(s + p)⊗t₁ᵤ pseudo-Jahn–Teller model with a state-dependent frequency: seventh level of a sector

A level |s⟩ (σz = −1) and three degenerate levels |i⟩ (σz = +1) are mixed by three degenerate vibrations aᵢ. Their number of quanta, N = Σaᵢ†aᵢ, has no cut-off, and in units of one quantum
H = N + 0.1σz − 0.25σzN + 0.4Σᵢ(|s⟩⟨i| + |i⟩⟨s|)(aᵢ + aᵢ†).
Enclose the seventh-lowest eigenvalue E among the states that H connects to |s⟩ with no quanta.

Bounds are rounded outwards (lower ones down, upper ones up). Gaps come from the printed numbers.

Rotations and reflections leave one state for each N: (Σaᵢ†²)ʲ on the starting state for N = 2j, and Σaᵢ†|i⟩⟨s| on that for N = 2j+1. Raising an |s⟩ state gives Σaᵢaᵢ† = N + 3 as the squared norm, and lowering it gives N. In this chain d(n) = ⟨n|H|n⟩ and β(n) = ⟨n−1|H|n⟩², counting sites from 0.
d(2j) = 2j − 0.1 + 0.25(2j) = 2.5j − 0.1, β(2j) = 0.16(2j).
d(2j+1) = (2j+1) + 0.1 − 0.25(2j+1) = 1.5j + 0.85, β(2j+1) = 0.16(2j+3).
Thus d = −0.1, 0.85, 2.4, 2.35, 4.9, 3.85, 7.4, 5.35, … and β = 0, 0.48, 0.32, 0.8, 0.64, 1.12, 0.96, 1.44, ….

For any weight q > 0, a link can lower the energy by at most qψ(n)² + (β/q)ψ(n−1)², by a completed square. So H ≥ diag R, with R(n) = d(n) − q(n) − β(n+1)/q(n+1) and q(0) = 0. For the tail, q(2j) = 0.4(2j) and q(2j+1) = 0.064(2j+3) give
R(2j) = 2.5j − 0.1 − 0.4(2j) − 2.5 = 1.7j − 2.6,
R(2j+1) = 1.5j + 0.85 − 0.064(2j+3) − 0.4 = 1.372j + 0.258.
Beyond site 11, R(n) ≥ R(12) = 7.6 ≥ x = 5.648, so there the pivots of H − x, eliminated inwards by p(n) = d(n) − x − β(n+1)/p(n+1), are at least q(n). From q(12) = 4.8, rounding down:
p(11): 2.702 − 1.92/4.8 → 2.302
p(10): 6.752 − 2.08/2.302 → 5.848
p(9): 1.202 − 1.6/5.848 → 0.928
p(8): 4.252 − 1.76/0.928 → 2.355
p(7): −0.298 − 1.28/2.355 → −0.842
p(6): 1.752 + 1.44/0.842 → 3.462
p(5): −1.798 − 0.96/3.462 → −2.076
p(4): −0.748 + 1.12/2.076 → −0.209
p(3): −3.298 + 0.64/0.209 → −0.236
p(2): −3.248 + 0.8/0.236 → 0.141
p(1): −4.798 − 0.32/0.141 → −7.068
p(0): −5.748 + 0.48/7.068 → −5.681
With six negative pivots, Sylvester's law of inertia allows at most six levels below x, so E ≥ 5.648.

Cutting the chain after site 11 can only raise each level (Ritz). At x = 5.65, rounding up:
p(11): 2.7 → 2.7
p(10): 6.75 − 2.08/2.7 → 5.98
p(9): 1.2 − 1.6/5.98 → 0.933
p(8): 4.25 − 1.76/0.933 → 2.364
p(7): −0.3 − 1.28/2.364 → −0.841
p(6): 1.75 + 1.44/0.841 → 3.463
p(5): −1.8 − 0.96/3.463 → −2.077
p(4): −0.75 + 1.12/2.077 → −0.21
p(3): −3.3 + 0.64/0.21 → −0.252
p(2): −3.25 + 0.8/0.252 → −0.075
p(1): −4.8 + 0.32/0.075 → −0.533
p(0): −5.75 + 0.48/0.533 → −4.849
Seven are negative, so E < 5.65.

Likewise, with more digits and enough sites to converge, for levels 1 to 8:
level | uncoupled | lower | upper
1 | −0.1 | −0.4934 | −0.4933
2 | 0.85 | 0.9291 | 0.9292
3 | 2.35 | 1.5899 | 1.5900
4 | 2.4 | 2.9116 | 2.9117
5 | 3.85 | 3.3927 | 3.3928
6 | 4.9 | 4.6068 | 4.6069
7 | 5.35 | 5.6493 | 5.6494
8 | 6.85 | 6.1568 | 6.1569
Levels 4 and 5 stay at least 0.481 apart.

Levels 6 to 8 have the mean spacing D ≈ 0.775. Each row is a separate certificate, whose pivots keep more digits than the worked ones.
last site kept | lower (pivots) | upper (chain cut there) | gap/D | time
6 | 4.20 (tail) | 7.69 | 4.5 | 2 ms
7 | 4.20 (tail) | 5.68 | 1.9 | 3 ms
9 | 5.6470 | 5.6520 | 0.0065 | 4 ms
10 | 5.6475 | 5.6498 | 0.0030 | 3 ms
12 | 5.649288 | 5.649306 | 2.3e-5 | 3 ms
14 | 5.649302498 | 5.649302542 | 5.7e-8 | 3 ms
(tail): set by the least R further out.

The uncertified eigenvector's largest weights are 70.0% on site 4, 18.2% on site 5 and 4.8% on site 3, with ⟨N⟩ ≈ 4.35 and ⟨σz⟩ ≈ −0.452.